The order of the levels of the isochrone potential

In the continuum in three dimensions, H = −½∇² + V(r) (ħ = 1, unit mass), with V(r) = −1/(1 + √(1 + r²)). A level's label starts with its number of radial nodes plus one. In what order do the lowest levels come, and how short a proof does each step have?

Bounds are rounded outwards (lower ones down, upper ones up), and each staircase's heights away from the curve that it bounds, sometimes with an extra margin. Gaps between levels come from the printed numbers.

At a fixed energy ε, w = √r times the radial function obeys w″ = Qw in the variable ln r, with Q = (ℓ + ½)² + 2r²(V − ε). By Sturm's theorem its zeros count the sector's levels below ε, and raising Q can only remove zeros. So a staircase above Q can prove that one level is below ε, and a staircase below Q that the next is above. The table lists consecutive levels from a validated integration, with the running number of states, not counting spin. It then gives the gap to the next level, between the middles of their intervals and relative to the lower one's binding energy, a separating ε, and the fewest steps found for the two staircases, with at most 60 each and round radii.

level | E between | states | gap | ε | steps
1s | −0.1613 and −0.1612 | 1 | 50% | −0.1 | 5 + 3
1p | −0.08023 and −0.08022 | 4 | 18% | −0.073 | 13 + 17
2s | −0.06543 and −0.06542 | 5 | 32% | −0.051 | 9 + 4
1d | −0.04456 and −0.04455 | 10 | 8.2% | −0.043 | 24 + 29
2p | −0.04090 and −0.04089 | 13 | 14% | −0.038 | 23 + 34
3s | −0.03527 and −0.03526 | 14 | 22% | −0.03 | 16 + 5
1f | −0.02749 and −0.02748 | 21 | 3.9% | – | none found
2d | −0.02643 and −0.02642 | 26 | 6.4% | – | none found
3p | −0.02473 and −0.02472 | 29 | – | – | –

Two of these pairs of staircases are written out below. On a step of height ±k², let a be k times its length in ln r. Then y = w′/w becomes k(y + k tanh a)/(k + y tanh a) for +k², and k(y − k tan a)/(k + y tan a) for −k². A finite first step starts w at y = k, and the last step adds a zero if it's entered with y < −k. A wall is an infinitely high step, which starts w at zero or ends the count. Each row gives the radius where a step ends, its height (proved in interval arithmetic), a, the new y and the zeros so far. The proof itself uses unrounded a and y.

For 1p < −0.073, Q = 2.25 + 0.146r² − 2r²/(1 + √(1 + r²)), and a staircase above Q must give at least one zero:
r | height | a | y | zeros
1.65 | 2.26 | – | 1.503 | 0
2.35 | 0.79 | 0.3143 | 1.171 | 0
3.1 | −0.05 | 0.06194 | 0.8735 | 0
3.8 | −0.86 | 0.1888 | 0.5901 | 0
4.5 | −1.5 | 0.2071 | 0.3022 | 0
5.3 | −2.01 | 0.2320 | −0.03118 | 0
8.2 | −2.43 | 0.6803 | −1.314 | 0
9.6 | −1.59 | 0.1988 | −1.984 | 0
11 | −0.17 | 0.05613 | −2.751 | 0
13 | 2.85 | 0.2820 | −4.143 | 0
15.5 | 8.27 | 0.5058 | −8.548 | 0
23 | 35.45 | 2.350 | 6.592 | 1
∞ | wall | – | – | 1

For 2s > −0.073, Q = 0.25 + 0.146r² − 2r²/(1 + √(1 + r²)), and a staircase below Q must give at most one zero:
r | height | a | y | zeros
0.265 | 0.19 | – | 0.4359 | 0
0.5 | 0.05 | 0.1420 | 0.3666 | 0
0.72 | −0.14 | 0.1364 | 0.2779 | 0
0.95 | −0.38 | 0.1709 | 0.1591 | 0
1.2 | −0.67 | 0.1912 | 0.0006456 | 0
1.45 | −0.97 | 0.1864 | −0.1851 | 0
1.75 | −1.34 | 0.2177 | −0.4573 | 0
2.15 | −1.82 | 0.2777 | −0.9319 | 0
2.6 | −2.34 | 0.2907 | −1.699 | 0
3.3 | −3.06 | 0.4170 | −4.344 | 0
9.5 | −4.75 | 2.304 | −0.6000 | 1
11 | −3.68 | 0.2812 | −1.269 | 1
12.5 | −2.18 | 0.1887 | −1.855 | 1
14.5 | −0.02 | 0.02099 | −2.565 | 1
17.5 | 3.87 | 0.3699 | −3.470 | 1
26.5 | 11.9 | 1.431 | −3.819 | 1
∞ | 51.74 | – | k ≈ 7.193 | 1

For 3s < −0.03, Q = 0.25 + 0.06r² − 2r²/(1 + √(1 + r²)), and a staircase above Q must give at least three zeros:
r | height | a | y | zeros
0.75 | 0.3 | – | 0.5477 | 0
1.15 | −0.2 | 0.1912 | 0.3728 | 0
1.5 | −0.7 | 0.2223 | 0.1669 | 0
1.95 | −1.2 | 0.2874 | −0.1502 | 0
2.35 | −1.9 | 0.2572 | −0.5278 | 0
2.85 | −2.5 | 0.3050 | −1.146 | 0
6.3 | −3.3 | 1.441 | 3.930 | 1
8.1 | −8.1 | 0.7153 | 0.6626 | 1
10.5 | −10.1 | 0.8247 | −2.265 | 1
22.5 | −12.2 | 2.662 | −0.3354 | 2
25 | −10.2 | 0.3365 | −1.508 | 2
28 | −6.7 | 0.2933 | −2.779 | 2
32 | −0.3 | 0.07314 | −4.487 | 2
37 | 10.4 | 0.4682 | −7.845 | 2
50 | 52.3 | 2.178 | 13.90 | 3
∞ | wall | – | – | 3

For 1f > −0.03, Q = 12.25 + 0.06r² − 2r²/(1 + √(1 + r²)), and a staircase below Q must give no zeros:
r | height | a | y | zeros
7.7 | 2.27 | – | 1.507 | 0
11 | −0.59 | 0.2740 | 0.8321 | 0
26.5 | −2.48 | 1.385 | −1.979 | 0
38 | 3.34 | 0.6587 | −2.463 | 0
∞ | 24.86 | – | k ≈ 4.986 | 0